Casimir inequalities for the spin-(½, 1) Heisenberg ladder with unequal diagonals

Each cell n ∈ ℤ has spins aₙ and bₙ of lengths ½ and 1 (ħ = 1), and

H = Σₙ [4 (aₙ·aₙ₊₁ + bₙ·bₙ₊₁) + 8 aₙ·bₙ + 6 aₙ·bₙ₊₁ + 3 bₙ·aₙ₊₁].

Bound the ground-state energy per cell, e, in exact rationals by adding angular momenta.

Bounds and percentage ranges are rounded outwards (lower ends down, upper ends up), but a fraction's decimal after ≈ is rounded to the nearest. The gap and percentages come from the printed bounds.

Averaged over n, let x = ⟨aₙ·aₙ₊₁⟩, y = ⟨bₙ·bₙ₊₁⟩, z = ⟨aₙ·bₙ⟩, u = ⟨aₙ·bₙ₊₁⟩ and v = ⟨bₙ·aₙ₊₁⟩, so that e = 4x + 4y + 8z + 6u + 3v. A block here is two groups of spins, with one coupling inside each and one between them. The pairs in a group of total length A add up to [A(A + 1) − Σs(s + 1)]/2, and groups of lengths A ≥ B have a scalar product in [−B(A + 1), AB]. A block's lowest level is a linear inequality on the means, and a linear program combines these.

Single bonds give x ≥ −3/4, y ≥ −2, z ≥ −1, u ≥ −1 and v ≥ −1, so e ≥ −3 − 8 − 8 − 6 − 3 = −28.

Blocks of three spins:
- With a₁ + a₂ of length 0 or 1, b₂·(a₁ + a₂) + 2 a₁·a₂ is at least 0 − 3/2 = −3/2 or −2 + 1/2 = −3/2, so 2x + z + u ≥ −3/2 (the last optimum had −7/2).
- (a₁ + b₁ + b₂)² ≥ 3/4 (spin ½ or more) puts its three pairs' sum at or above (3/4 − 3/4 − 2×2)/2, so y + z + u ≥ −2 (was −4).
- With b₁ + b₂ of length 0, 1 or 2, 4 a₁·(b₁ + b₂) + b₁·b₂ is at least 0 − 2 = −2, −4 − 1 = −5 or −6 + 1 = −5, so y + 4z + 4u ≥ −5 (was −10).
- With b₁ + b₂ of length 0, 1 or 2, 4 a₂·(b₁ + b₂) + b₁·b₂ is at least 0 − 2 = −2, −4 − 1 = −5 or −6 + 1 = −5, so y + 4z + 4v ≥ −5 (was −10).
- a₂·(b₁ + b₃) ≥ −½×(2 + 1), so u + v ≥ −3/2 (was −2).
Then e = 2(2x + z + u) + (10/3)(y + z + u) + (1/24)(y + 4z + 4u) + (5/8)(y + 4z + 4v) + (1/2)(u + v) ≥ −3 − 20/3 − 5/24 − 25/8 − 3/4 = −55/4 = −13.75. An optimal point is x = −1/4, y = −1, z = −1/4, u = −3/4, v = −3/4.

Blocks of four spins:
- With b₁ + a₂ + b₂ of length ½, 3/2 or 5/2, 3 a₁·(b₁ + a₂ + b₂) + b₁·a₂ + b₁·b₂ + a₂·b₂ is at least −9/4 − 2 = −17/4, −15/4 − 1/2 = −17/4 or −21/4 + 2 = −13/4, so 3x + y + 4z + 3u + v ≥ −17/4 (was −23/4).
- With a₂ + b₂ of length ½ or 3/2, (b₁ + b₃)·(a₂ + b₂) + 2 a₂·b₂ is at least −3/2 − 2 = −7/2 or −9/2 + 1 = −7/2, so 2y + 2z + u + v ≥ −7/2 (was −4).
Then e = (4/3)(3x + y + 4z + 3u + v) + (1/3)(y + z + u) + (7/6)(2y + 2z + u + v) + (1/2)(u + v) ≥ −17/3 − 2/3 − 49/12 − 3/4 = −67/6 ≈ −11.1667. An optimal point is x = 1/12, y = −1, z = 0, u = −1, v = −1/2.

Blocks of five spins:
- With a₂ + b₂ of length ½ or 3/2, 3 (a₂ + b₂)·(a₁ + b₁ + b₃) + 7 a₂·b₂ is at least −21/4 − 7 = −49/4 or −63/4 + 7/2 = −49/4, so 3x + 6y + 7z + 6u + 3v ≥ −49/4 (was −53/4).
Then e = (44/51)(3x + y + 4z + 3u + v) + (8/17)(3x + 6y + 7z + 6u + 3v) + (19/136)(y + 4z + 4u) + (71/408)(y + 4z + 4v) + (1/34)(u + v) ≥ −11/3 − 98/17 − 95/136 − 355/408 − 3/68 = −751/68 ≈ −11.0441. An optimal point is x = 1/4, y = −11/17, z = −23/68, u = −3/4, v = −3/4.

Blocks of six spins:
- With a₂ + b₂ of length ½ or 3/2, 3 (a₂ + b₂)·(a₁ + b₁ + a₃ + b₃) + 8 a₂·b₂ is at least −6 − 8 = −14 or −18 + 4 = −14, so 3x + 3y + 4z + 3u + 3v ≥ −7 (was −479/68).
Then e = (5/6)(3x + y + 4z + 3u + v) + (4/9)(3x + 6y + 7z + 6u + 3v) + (1/18)(3x + 3y + 4z + 3u + 3v) + (1/6)(y + 4z + 4u) + (1/6)(y + 4z + 4v) ≥ −85/24 − 49/9 − 7/18 − 5/6 − 5/6 = −265/24 ≈ −11.0417. An optimal point is x = 1/4, y = −2/3, z = −3/8, u = −17/24, v = −17/24.

Bring in the uncoupled p = ⟨bₙ·bₙ₊₂⟩ and q = ⟨aₙ·bₙ₊₂⟩, which must cancel in the end:
- With a₁ + b₁ + b₃ and a₂ + b₂ of lengths (½, ½), (½, 3/2), (3/2, ½), (3/2, 3/2), (5/2, ½) or (5/2, 3/2), 9 (a₂ + b₂)·(a₁ + b₁ + b₃) + 3 (a₁·b₁ + a₁·b₃ + b₁·b₃) + 19 a₂·b₂ is at least −127/4, −31/4, −127/4, −103/4, −115/4 or −127/4, so 9x + 18y + 22z + 18u + 9v + 3p + 3q ≥ −127/4.
- With a₁ + a₂ + b₂ of length 0, 1 or 2, (b₁ + b₃)·(a₁ + a₂ + b₂) + 3 (a₁·a₂ + a₁·b₂ + a₂·b₂) is at least 0 − 21/4 = −21/4, −3 − 9/4 = −21/4 or −6 + 15/4 = −9/4, so 3x + 2y + 4z + 4u + v + q ≥ −21/4.
- With b₁ + b₂ + b₃ of length 0, 1, 2 or 3, 4 a₂·(b₁ + b₂ + b₃) + b₁·b₂ + b₁·b₃ + b₂·b₃ is at least 0 − 3 = −3, −4 − 2 = −6, −6 + 0 = −6 or −8 + 3 = −5, so 2y + 4z + 4u + 4v + p ≥ −6.
- With a₁ + b₁ of length ½ or 3/2, −3 b₃·(a₁ + b₁) + 2 a₁·b₁ is at least −3/2 − 2 = −7/2 or −9/2 + 1 = −7/2, so 2z − 3p − 3q ≥ −7/2.
Then e = (71/93)(3x + y + 4z + 3u + v) + (41/279)(9x + 18y + 22z + 18u + 9v + 3p + 3q) + (4/31)(3x + 2y + 4z + 4u + v + q) + (1/124)(y + 4z + 4u) + (4/31)(2y + 4z + 4u + 4v + p) + (25/372)(y + 4z + 4v) + (53/279)(2z − 3p − 3q) ≥ −1207/372 − 5207/1116 − 21/31 − 5/124 − 24/31 − 125/372 − 371/558 = −645/62 ≈ −10.4032. An optimal point is x = 1/4, y = −17/31, z = −25/31, u = −19/62, v = −19/62, p = 24/31, q = −9/62.

Bring in the uncoupled r = ⟨bₙ·aₙ₊₂⟩ and t = ⟨aₙ·aₙ₊₂⟩, which must cancel in the end:
- With a₁ + b₁ + a₃ + b₃ and a₂ + b₂ of lengths (0, ½), (0, 3/2), (1, ½), (1, 3/2), (2, ½), (2, 3/2), (3, ½) or (3, 3/2), 4 (a₂ + b₂)·(a₁ + b₁ + a₃ + b₃) + a₁·b₁ + a₁·a₃ + a₁·b₃ + b₁·a₃ + b₁·b₃ + a₃·b₃ + 10 a₂·b₂ is at least −51/4, 9/4, −63/4, −27/4, −63/4, −51/4, −59/4 or −63/4, so 8x + 8y + 12z + 8u + 8v + p + q + r + t ≥ −63/4.
- With a₁ + a₂ + b₂ and b₁ + a₃ + b₃ of lengths (0, ½), (0, 3/2), (0, 5/2), (1, ½), (1, 3/2), (1, 5/2), (2, ½), (2, 3/2) or (2, 5/2), 10 (a₁ + a₂ + b₂)·(b₁ + a₃ + b₃) + 19 (a₁·a₂ + a₁·b₂ + a₂·b₂) + 4 (b₁·a₃ + b₁·b₃ + a₃·b₃) is at least −165/4, −141/4, −101/4, −129/4, −165/4, −165/4, 3/4, −93/4 or −153/4, so 29x + 20y + 33z + 29u + 20v + 4p + 10q + 4r + 10t ≥ −165/4.
- With a₂ + a₃ + b₃ of length 0, 1 or 2, −2 a₁·(a₂ + a₃ + b₃) + a₂·a₃ + a₂·b₃ + a₃·b₃ is at least 0 − 7/4 = −7/4, −1 − 3/4 = −7/4 or −2 + 5/4 = −3/4, so −x + z + u − 2q − 2t ≥ −7/4.
- With a₁ + b₁ and a₃ + b₃ of lengths (½, ½), (½, 3/2), (3/2, ½) or (3/2, 3/2), −3 (a₁ + b₁)·(a₃ + b₃) + a₁·b₁ + 3 a₃·b₃ is at least −3/4 − 1 − 3 = −19/4, −9/4 − 1 + 3/2 = −7/4, −9/4 + 1/2 − 3 = −19/4 or −27/4 + 1/2 + 3/2 = −19/4, so 4z − 3p − 3q − 3r − 3t ≥ −19/4.
Then e = (2/5)(3x + y + 4z + 3u + v) + (11/135)(9x + 18y + 22z + 18u + 9v + 3p + 3q) + (3/20)(8x + 8y + 12z + 8u + 8v + p + q + r + t) + (1/30)(29x + 20y + 33z + 29u + 20v + 4p + 10q + 4r + 10t) + (1/10)(−x + z + u − 2q − 2t) + (4/15)(y + 4z + 4u) + (11/135)(2z − 3p − 3q) + (17/180)(4z − 3p − 3q − 3r − 3t) ≥ −17/10 − 1397/540 − 189/80 − 11/8 − 7/40 − 4/3 − 77/270 − 323/720 = −154/15 ≈ −10.2667. An optimal point is x = 3/20, y = −2/3, z = −13/20, u = −13/30, v = −2/15, p = 4/9, q = 13/45, r = 1/72, t = −11/360.

All two-group blocks of up to six among seven consecutive spins (ordered a₁, b₁, a₂, …), with 12 unknowns, stay at −154/15. The uncoupled p, q, r and t were picked with hindsight, by trying subsets of the means in this program's certificate.

From above, take products of blocks in which two groups at full length are coupled to their least total spin. The projection theorem gives the moments, and a bond between blocks has their product. Periods of 1, 2, 3 and 4 cells were searched.
- Single spins, repeated every two cells: point a₁, b₁ up and a₂, b₂ down. Then x = −1/4, y = −1, z = 1/2, u = −1/2 and v = −1/2, so e ≤ −11/2 = −5.5.
- Pairs, repeated every two cells: couple b₁ with a₁ to total spin ½, pointing up, so that ⟨a₁·b₁⟩ = −1, ⟨bᶻ₁⟩ = 2/3 and ⟨aᶻ₁⟩ = −1/6; likewise b₂ with a₂, pointing down. Then x = −1/36, y = −4/9, z = −1, u = 1/9 and v = 1/9, so e ≤ −80/9 ≈ −8.8889.
- Up to four spins: nothing lower was found.

Numerically, weighted clusters of 10 spins certify e ≥ −9.713 (2 s for the best cluster tried), and a matrix-product state of bond dimension 32 certifies e ≤ −9.627 (2 s). The gap between the rational bounds −154/15 and −80/9 is 1.38, about 14% of |e| ≈ 9.627. By the numerical bounds, the rational lower bound's own error is 40 to 47% of that gap.

The matrix-product state has x = 0.0109, y = −0.6850, z = −0.9857, u = 0.1012, v = 0.1156, p = 0.2657, q = −0.0315, r = −0.0622 and t = 0.0094 (uncertified). Its excess over −154/15 is the sum of each inequality's slack times its multiplier:

inequality | slack | multiplier | product
3x + y + 4z + 3u + v ≥ −17/4 | 0.0741 | 2/5 | 0.0296
9x + 18y + 22z + 18u + 9v + 3p + 3q ≥ −127/4 | 1.3973 | 11/135 | 0.1139
8x + 8y + 12z + 8u + 8v + p + q + r + t ≥ −63/4 | 0.4446 | 3/20 | 0.0667
29x + 20y + 33z + 29u + 20v + 4p + 10q + 4r + 10t ≥ −165/4 | 1.1778 | 1/30 | 0.0393
−x + z + u − 2q − 2t ≥ −7/4 | 0.8988 | 1/10 | 0.0899
y + 4z + 4u ≥ −5 | 0.7770 | 4/15 | 0.2072
2z − 3p − 3q ≥ −7/2 | 0.8260 | 11/135 | 0.0673
4z − 3p − 3q − 3r − 3t ≥ −19/4 | 0.2630 | 17/180 | 0.0248

These products, from the rounded means, add up to 0.6387.

With coupling J on the v bonds, e = 4x + 4y + 8z + 6u + Jv. Keep to coupled pairs. Other blocks then matter too:
- b₁·a₂ ≤ ½×1, so v ≤ 1/2.
- With a₁ + b₁ + b₂ of length ½, 3/2 or 5/2, 3 a₂·(a₁ + b₁ + b₂) + a₁·b₁ + a₁·b₂ + b₁·b₂ is at least −9/4 − 2 = −17/4, −15/4 − 1/2 = −17/4 or −21/4 + 2 = −13/4, so 3x + y + 4z + u + 3v ≥ −17/4.
- With a₂ + b₂ of length ½ or 3/2, 3 (a₂ + b₂)·(b₁ + a₃ + b₃) + 7 a₂·b₂ is at least −21/4 − 7 = −49/4 or −63/4 + 7/2 = −49/4, so 3x + 6y + 7z + 3u + 6v ≥ −49/4.

J | optimal x, y, z, u, v | e ≥
0 to 2 | −5/12, −3/2, −1/2, 0, 1/2 | −35/3 + (1/2)J
2 to 42/17 | 1/12, −1, −1/2, −1/2, 0 | −32/3
42/17 to 4 | 1/4, −2/3, −3/8, −17/24, −17/24 | −107/12 − (17/24)J
4 to 28/3 | 1/4, −5/8, −11/32, −3/4, −3/4 | −35/4 − (3/4)J
28/3 to 530/51 | 2/9, −2/3, −7/24, −17/24, −19/24 | −301/36 − (19/24)J
530/51 to 32 | 1/12, −13/17, −1/17, −1/2, −1 | −316/51 − J